A moment bootstrap for the t–J–V model on a chain with four-rings, pentagons and five sites per cell at n = 7/10

Spin-½ electrons move on an infinite one-dimensional lattice with sites A, B, C, D and E in each cell, and the operators c are projected so that no site is doubly occupied. Each cell's bonds, with the far end's cell offset in brackets, are of three types:
  α: A–B, B–C, B–A(1), B–C(1)
  β: A–D, A–E, C–D, C–E
  γ: E–D(1)
Coordination numbers are 4 for A, B and C, and 3 for D and E.

  H = Σ_bonds [−t T_ij + V n_i n_j + J(S_i·S_j − (1/4) n_i n_j)],

with T_ij = Σ_σ (c†_iσ c_jσ + h.c.), n_i = n_i↑ + n_i↓ and S_i the spin at i. Here t = −1, V = 0.5 and J = 0.2. There are n = 7/10 electrons per site, or 7/2 per cell, and e is the ground-state energy per site. Which families of operators raise the lower bound on e most?

Bounds on e are rounded outwards (lower ones down, upper ones up). Gaps and percentages come from the rounded bounds.

For any operators O_a, the matrix ⟨O_a† O_b⟩ is positive semidefinite. The expectation values (moments) of a ground state averaged over the symmetries of H obey this. So the least energy of all symmetric moments that do, and that have the given density, is a lower bound, which a sum of squares certifies. Sites are named by position, so B1 is site B of cell 1. The equations of motion
  [c↑(A1), H] = [c↑(B0) + c↑(B1) + c↑(D1) + c↑(E1)] + 0.45 [n(B0) + n(B1) + n(D1) + n(E1)] c↑(A1) + 0.1([S(B0) + S(B1) + S(D1) + S(E1)]·σ c(A1))↑ − 0.5 n(A1) [c↑(B0) + c↑(B1) + c↑(D1) + c↑(E1)] + (S(A1)·σ [c(B0) + c(B1) + c(D1) + c(E1)])↑,
  [c↑(B0), H] = [c↑(A0) + c↑(C0) + c↑(A1) + c↑(C1)] + 0.45 [n(A0) + n(C0) + n(A1) + n(C1)] c↑(B0) + 0.1([S(A0) + S(C0) + S(A1) + S(C1)]·σ c(B0))↑ − 0.5 n(B0) [c↑(A0) + c↑(C0) + c↑(A1) + c↑(C1)] + (S(B0)·σ [c(A0) + c(C0) + c(A1) + c(C1)])↑,
  [c↑(D1), H] = [c↑(E0) + c↑(A1) + c↑(C1)] + 0.45 [n(E0) + n(A1) + n(C1)] c↑(D1) + 0.1([S(E0) + S(A1) + S(C1)]·σ c(D1))↑ − 0.5 n(D1) [c↑(E0) + c↑(A1) + c↑(C1)] + (S(D1)·σ [c(E0) + c(A1) + c(C1)])↑
suggest which O to try, with σ the Pauli matrices.

Positive density matrices on single bonds, kept throughout, give e ≥ −0.9003. At that optimum the amplitudes g = ⟨c†_i↑ c_j↑⟩ around site A have Σg² = 2 × 0.199² + 2 × 0.124² ≈ 0.110, within Pauli's limit ⟨n↑⟩(1 − ⟨n↑⟩) = 0.321 × 0.679 ≈ 0.218. Operators are taken from windows: those of radius 0 to 3, counted in bonds, around the sites A0 D0 hold 2, 7, 12 and 16 sites. Taking as O every c_i and c†_i in the largest window gives −0.6464. That optimum has Σg² = 2 × 0.0967² + 2 × 0.1239² ≈ 0.049. The site is empty, spin up or spin down with probabilities 0.218, 0.391 and 0.391, and Cauchy–Schwarz limits Σg² to 0.218 × 0.391 ≈ 0.085. With windows of radius 0, 1, 2 and 3 this bound is −0.9003, −0.6589, −0.6540 and −0.6464.

Upper bounds come from trial states. Uncorrelated sites, filled at random, have energy about 0.3969. A Fermi sea with one fixed spin direction on each site (a net spin of 0.35 per site) gives e ≤ −0.2189. Matrix-product states of bond dimension 16, 40 and 100 give e ≤ −0.3351, −0.3471 and −0.3485. A gap is the distance from a lower bound to −0.3485, relative to the energy 0.3969 + 0.3485 = 0.7454 gained over the uncorrelated sites.

Each round now tries every remaining family and keeps the best. One-site operators fill the window of radius 2, and the others that of radius 1, which has 9 bonds. Here a pair i, j is a bond; a triple i, j, k is any three connected sites; l is two bonds from i; ñ_i = n_i − 2/3. Adjoints and all spin components are included. The 5-site ρ is the density matrix of the sites A0 B0 C0 E0 D1. A ground state also has ⟨[H, O]⟩ = 0, which is tried for number-conserving O of low degree whose equation needs no new moments. Trials above a size limit were skipped. Each entry is the rise of the rounded lower bound, in percent of the distance 0.2979 from −0.6464 to the upper bound, and 0 stands for anything under 0.05.
family | new moments at first | round 1 | round 2 | round 3 | round 4 | round 5 | round 6
{n_i, S_i, c†_i c_j} | 122 | 11.3 | 2.5 | 4.2 | 1.2 | 0.4 | kept
c_i c_j | 28 | 0 | 4.1 | 0 | 0 | 0 | 0
ñ_i c_j | 107 | 13.8 | 15.2 | kept | kept | kept | kept
S_i c_j | 132 | 48.0 | kept | kept | kept | kept | kept
S_i S_j | 30 | 8.9 | 0 | 0 | 0 | 0 | 0.1
ñ_i ñ_j | 20 | 0 | 0 | 0 | 0 | 0 | 0.1
c†_i c_j c_k | 828 | 7.9 | not tried | not tried | not tried | not tried | not tried
c_i c_j c_k | 390 | 0 | 0 | 2.1 | 0.8 | 0.4 | 0.3
c†_i c_l | 82 | 0 | 0 | 0 | 0 | 0 | 0.4
S_i c_l | 230 | 0.7 | 13.0 | 10.3 | kept | kept | kept
5-site ρ | 320 | 38.9 | 13.6 | 5.2 | 3.2 | kept | kept
⟨[H, O]⟩ = 0 | 0 | no equations | no equations | 0.5 | 0.2 | 0.1 | 0.1
Once S_i c_j is in, the gain from S_i c_l grows from 0.7% to 13.0%. Once S_i c_j is in, the gain from c_i c_j grows from 0% to 4.1%. Most of what S_i S_j offered in round 1 is also supplied by S_i c_j.

In the ladder each row adds to those above it. The last columns are some uncertified means at one optimum. Sums and limits use their unrounded values.
added | moments | largest matrix | seconds for this solve alone | lower bound | gap | T_ij on α | S_i·S_j on α | n_i n_j on α | T_ij on β | T_ij on γ | Σg² | its Cauchy–Schwarz limit
bonds only | 12 | 2 | <0.1 | −0.9003 | 74% | −0.796 | −0.149 | 0.199 | −0.494 | −0.341 | 0.110 | 0.115
c_i | 38 | 16 | <0.1 | −0.6464 | 40% | −0.387 | −0.433 | 0.578 | −0.496 | −0.860 | 0.049 | 0.085
S_i c_j | 170 | 34 | 0.1 | −0.5033 | 21% | −0.492 | −0.036 | 0.291 | −0.401 | −0.329 | 0.050 | 0.121
ñ_i c_j | 326 | 52 | 0.2 | −0.4581 | 15% | −0.457 | −0.061 | 0.343 | −0.388 | −0.357 | 0.045 | 0.120
S_i c_l | 635 | 72 | 0.7 | −0.4274 | 11% | −0.450 | −0.032 | 0.340 | −0.371 | −0.359 | 0.042 | 0.120
5-site ρ | 830 | 72 | 1 | −0.4180 | 9.3% | −0.449 | −0.033 | 0.349 | −0.372 | −0.353 | 0.043 | 0.120
{n_i, S_i, c†_i c_j} | 883 | 72 | 1 | −0.4168 | 9.2% | −0.450 | −0.027 | 0.353 | −0.377 | −0.343 | 0.043 | 0.120
c†_i c_l | 968 | 72 | 1 | −0.4157 | 9.0% | −0.449 | −0.027 | 0.357 | −0.377 | −0.344 | 0.043 | 0.120
A spin with four neighbours has Σ_j S_i·S_j ≥ −1.5. In the row 'c_i', site A holds a spin with probability 0.782, which allows −1.173, yet the sum is −1.395. The later rows respect this to 0.01 at that site.

From the bound −0.4157 after round 6, leaving out S_i c_j costs 0.0374; c_i costs 0.0329; S_i c_l costs 0.0153; ñ_i c_j costs 0.0076; 5-site ρ costs 0.0057; {n_i, S_i, c†_i c_j} costs 0.0023; c†_i c_l costs 0.0011.

The gap 0.0672 of the best bound splits among the terms of H by the difference of their uncertified means:
term | coefficient per site | mean in the bound | in the best trial state | part of the gap
T_ij on α bonds | 0.8 | −0.449 | −0.427 | 0.018
S_i·S_j on α bonds | 0.16 | −0.027 | −0.059 | −0.005
n_i n_j on α bonds | 0.36 | 0.357 | 0.347 | −0.004
T_ij on β bonds | 0.8 | −0.377 | −0.333 | 0.035
S_i·S_j on β bonds | 0.16 | −0.049 | −0.054 | −0.001
n_i n_j on β bonds | 0.36 | 0.434 | 0.459 | 0.009
T_ij on γ bonds | 0.2 | −0.344 | −0.277 | 0.013
S_i·S_j on γ bonds | 0.04 | −0.337 | −0.393 | −0.002
n_i n_j on γ bonds | 0.09 | 0.604 | 0.650 | 0.004

Result: −0.4157 ≤ e ≤ −0.3485, a gap of 9.0%. The best mean-field energy found, −0.2189, is too high by 0.1296 to 0.1968.